Stacking of close-packed layers, with J₁, J₂, J₃ and K

An infinite stack of close-packed layers has each layer in position A, B or C, unlike the one below. Let σᵢ = +1 if the step to layer i is A→B, B→C or C→A, and −1 otherwise. The energy is the sum over i of w = −J₁σᵢ₋₁σᵢ − J₂σᵢ₋₂σᵢ − J₃σᵢ₋₃σᵢ − Kσᵢ₋₅σᵢ₋₄σᵢ₋₁σᵢ. Bound the least energy per layer, E₀, over all sequences, for (J₁, J₂, J₃, K) = (−1, −2, −1, −1), (−4, −2, 3, −3) and (1, −1, 1, 1).

Call a layer h if its two neighbours have the same position, and c otherwise. Then σ changes sign exactly at the h layers, so the letters fix every term. A sequence is a walk v → v′ on 16 states, the last four symbols, and w(x) is the cost of appending x. For any function u, u(v′) − u(v) telescopes, so E₀ ≥ min [w + u(v′) − u(v)] over all steps. Any cycle's mean cost is an upper bound, and the best u reaches the minimum mean cycle.

For (−1, −2, −1, −1), no step is cheaper than appending h to cccc, so E₀ ≥ −1 − 2 − 1 − 1 = −5. Howard's policy iteration chooses one step p from each state, at first the cheapest. It keeps the best cycle, reroutes the states that miss it, and solves u(v) = w − (cycle mean) + u(v′) along p. The next round takes the steps of least w + u(v′). The table gives each round's p, after rerouting, and its u.

v | w(c) | w(h) | p₁ | u₁ | p₂ | u₂ | p₃ | u₃ | p₄ | u₄
cccc | 5 | −5 | h | −6 | h | −8/3 | h | −2 | h | −8/5
ccch | −1 | 1 | c | −2 | c | 2/3 | c | 1 | c | 6/5
cchc | 3 | −3 | h | −2 | c | 0 | h | 0 | h | 0
cchh | 1 | −1 | h | −2 | h | 2 | c | 0 | c | 6/5
chcc | 5 | −5 | h | −8 | h | −14/3 | h | −4 | h | −18/5
chch | −1 | 1 | c | 0 | h | −4/3 | h | 1 | c | 4/5
chhc | 3 | −3 | h | −4 | h | −14/3 | h | −3 | h | −2
chhh | 1 | −1 | h | −2 | h | 4/3 | h | 1 | h | 12/5
hccc | 3 | −3 | h | −4 | h | −2/3 | h | 0 | h | 2/5
hcch | −3 | 3 | c | −4 | c | −4/3 | c | −1 | c | −4/5
hchc | 1 | −1 | h | 0 | c | −2 | c | −1 | c | −2/5
hchh | −1 | 1 | c | −4 | c | −4 | c | −2 | c | −4/5
hhcc | 3 | −3 | h | −6 | h | −8/3 | h | −2 | h | −8/5
hhch | −3 | 3 | c | −2 | c | −10/3 | c | −2 | c | −6/5
hhhc | 1 | −1 | h | −2 | c | 0 | h | −1 | h | 0
hhhh | −1 | 1 | c | −2 | c | 2/3 | c | 0 | c | 6/5

Gaps are relative to the full range of the energy per layer, from the minimum to the maximum mean cycle, 36/5.
Round 1: repeating (ch) = 4H gives E₀ ≤ −1. The worst step, hchc → chcc, gives E₀ ≥ 1 − 8 = −7, a gap of 83%.
Round 2: repeating (chc) = 6H gives E₀ ≤ −5/3. The worst step, cchh → chhc, gives E₀ ≥ 1 − 14/3 − 2 = −17/3, a gap of 56%.
Round 3: repeating (hhchcchc) = 8H gives E₀ ≤ −2. The worst step, chch → hchc, gives E₀ ≥ −1 − 1 − 1 = −3, a gap of 14%.
Round 4: repeating (hcchc) = 15R gives E₀ ≤ −11/5. Take u = u₄. Then no excess Δ = w + u(v′) − u(v) + 11/5 is negative:

v | u | Δ(c) | Δ(h)
cccc | −8/5 | 36/5 | 0
ccch | 6/5 | 0 | 16/5
cchc | 0 | 8/5 | 0
cchh | 6/5 | 0 | 12/5
chcc | −18/5 | 56/5 | 0
chch | 4/5 | 0 | 8/5
chhc | −2 | 28/5 | 0
chhh | 12/5 | 4/5 | 0
hccc | 2/5 | 16/5 | 0
hcch | −4/5 | 0 | 36/5
hchc | −2/5 | 0 | 12/5
hchh | −4/5 | 0 | 32/5
hhcc | −8/5 | 36/5 | 0
hhch | −6/5 | 0 | 28/5
hhhc | 0 | 8/5 | 0
hhhh | 6/5 | 0 | 16/5

Δ vanishes along chch → hchc → chcc → hcch → cchc → chch, which repeats (cchch), the polytype 15R with layers ABCACBCABACABCB, so E₀ = (3J₂ + 3J₃ + 3K − J₁)/5 = −11/5. No other cycle ties. A cheapest fault, …(cchch) cchcchch (cchch)…, pays 8/5 on cchc → chcc. Now vary J₃ alone. As E₀ is concave, certificates at the crossings and limits (not shown) prove the whole table.

a ground state | E₀ | range
(cch) = 6H | (3J₃ − 2)/3 | J₃ ≤ −7/3
(cchch) = 15R | (3J₃ − 8)/5 | −7/3 ≤ J₃ ≤ −2/3
(cchchhch) = 8H | −2 | −2/3 ≤ J₃ ≤ 0
(chchh) = 10H | (−10 − 3J₃)/5 | 0 ≤ J₃ ≤ 5/3
(chh) = 9R | (−4 − 3J₃)/3 | J₃ ≥ 5/3

For (−4, −2, 3, −3), no step is cheaper than appending h to cchc, so E₀ ≥ −4 − 2 − 3 − 3 = −12.

v | w(c) | w(h) | p₁ | u₁ | p₂ | u₂ | p₃ | u₃
cccc | 6 | −6 | h | 14 | h | 8 | h | 6
ccch | 8 | −8 | h | 14 | c | 8 | h | 6
cchc | 12 | −12 | h | −6 | h | −6 | h | −6
cchh | 2 | −2 | h | 16 | c | 8 | c | 8
chcc | 6 | −6 | h | 20 | h | 2 | h | 2
chch | 8 | −8 | h | 0 | h | 0 | h | 0
chhc | 12 | −12 | h | 0 | h | 0 | h | 0
chhh | 2 | −2 | h | 12 | h | 12 | h | 12
hccc | 0 | 0 | c | 20 | c | 14 | c | 12
hcch | 2 | −2 | h | 20 | c | 2 | c | 2
hchc | 6 | −6 | h | 0 | h | 0 | h | 0
hchh | −4 | 4 | c | 2 | c | 2 | c | 2
hhcc | 0 | 0 | c | 26 | c | 20 | h | 8
hhch | 2 | −2 | h | 6 | h | 6 | h | 6
hhhc | 6 | −6 | h | 6 | h | 6 | h | 6
hhhh | −4 | 4 | c | 8 | c | 8 | c | 8

Gaps are relative to the full range, 25/2.
Round 1: repeating (hhc) = 9R gives E₀ ≤ −6. The worst step, hcch → cchc, gives E₀ ≥ 2 − 6 − 20 = −24, a gap of 144%.
Round 2: repeating (hhc) = 9R gives E₀ ≤ −6. The worst step, hhcc → hcch, gives E₀ ≥ 2 − 20 = −18, a gap of 96%.
Round 3: repeating (hhc) = 9R gives E₀ ≤ −6. Take u = u₃. Then no excess Δ = w + u(v′) − u(v) + 6 is negative:

v | u | Δ(c) | Δ(h)
cccc | 6 | 12 | 0
ccch | 6 | 2 | 0
cchc | −6 | 26 | 0
cchh | 8 | 0 | 8
chcc | 2 | 22 | 0
chch | 0 | 14 | 0
chhc | 0 | 26 | 0
chhh | 12 | 2 | 0
hccc | 12 | 0 | 0
hcch | 2 | 0 | 10
hchc | 0 | 14 | 0
hchh | 2 | 0 | 20
hhcc | 8 | 10 | 0
hhch | 6 | 2 | 0
hhhc | 6 | 14 | 0
hhhh | 8 | 0 | 10

Δ vanishes along hchh → chhc → hhch → hchh, which repeats (chh), the polytype 9R with layers ABCBCACAB, so E₀ = (J₁ + J₂ − 3J₃ + K)/3 = −6. No other cycle ties. A cheapest fault, …(chh) chchh (chh)…, pays 2 on hhch → hchc. Now vary J₂ alone.

a ground state | E₀ | range
(ch) = 4H | 3 + J₂ | J₂ ≤ −37/2
(chchh) = 10H | (3J₂ − 22)/5 | −37/2 ≤ J₂ ≤ −7/2
(chh) = 9R | (J₂ − 16)/3 | −7/2 ≤ J₂ ≤ 14/5
(cccchhhh) = 24R | (−6 − J₂)/2 | 14/5 ≤ J₂ ≤ 10
(h) = 2H | 2 − J₂ | J₂ ≥ 10

For (1, −1, 1, 1), no step is cheaper than appending c to cchh, so E₀ ≥ −1 − 1 − 1 − 1 = −4.

v | w(c) | w(h) | p₁ | u₁
cccc | −2 | 2 | c | 0
ccch | −2 | 2 | c | 4
cchc | 0 | 0 | c | 4
cchh | −4 | 4 | c | 4
chcc | −2 | 2 | c | 2
chch | −2 | 2 | c | 6
chhc | 0 | 0 | c | 6
chhh | −4 | 4 | c | 6
hccc | 0 | 0 | c | 2
hcch | 0 | 0 | c | 6
hchc | 2 | −2 | c | 6
hchh | −2 | 2 | c | 6
hhcc | 0 | 0 | c | 4
hhch | 0 | 0 | c | 8
hhhc | 2 | −2 | h | 8
hhhh | −2 | 2 | c | 8

Round 1: repeating (c) = 3C gives E₀ ≤ −2. Take u = u₁. Then no excess Δ = w + u(v′) − u(v) + 2 is negative:

v | u | Δ(c) | Δ(h)
cccc | 0 | 0 | 8
ccch | 4 | 0 | 4
cchc | 4 | 0 | 4
cchh | 4 | 0 | 8
chcc | 2 | 0 | 8
chch | 6 | 0 | 4
chhc | 6 | 0 | 4
chhh | 6 | 0 | 8
hccc | 2 | 0 | 4
hcch | 6 | 0 | 0
hchc | 6 | 0 | 0
hchh | 6 | 0 | 4
hhcc | 4 | 0 | 4
hhch | 8 | 0 | 0
hhhc | 8 | 0 | 0
hhhh | 8 | 0 | 4

Δ vanishes along cccc → cccc, which repeats (c), the polytype 3C with layers ABC, so E₀ = −J₁ − J₂ − J₃ − K = −2. The only other such cycle, (ch) = 4H, shares no state with it, so there is no residual entropy. Now vary J₃ alone.

a ground state | E₀ | range
(cch) = 6H | (3J₃ − 1)/3 | J₃ ≤ −7/3
(ccch) = 8H | (J₃ − 3)/2 | −7/3 ≤ J₃ ≤ −1
(ch) = 4H | −2 | −1 ≤ J₃ ≤ 1
(c) = 3C | −1 − J₃ | J₃ ≥ 1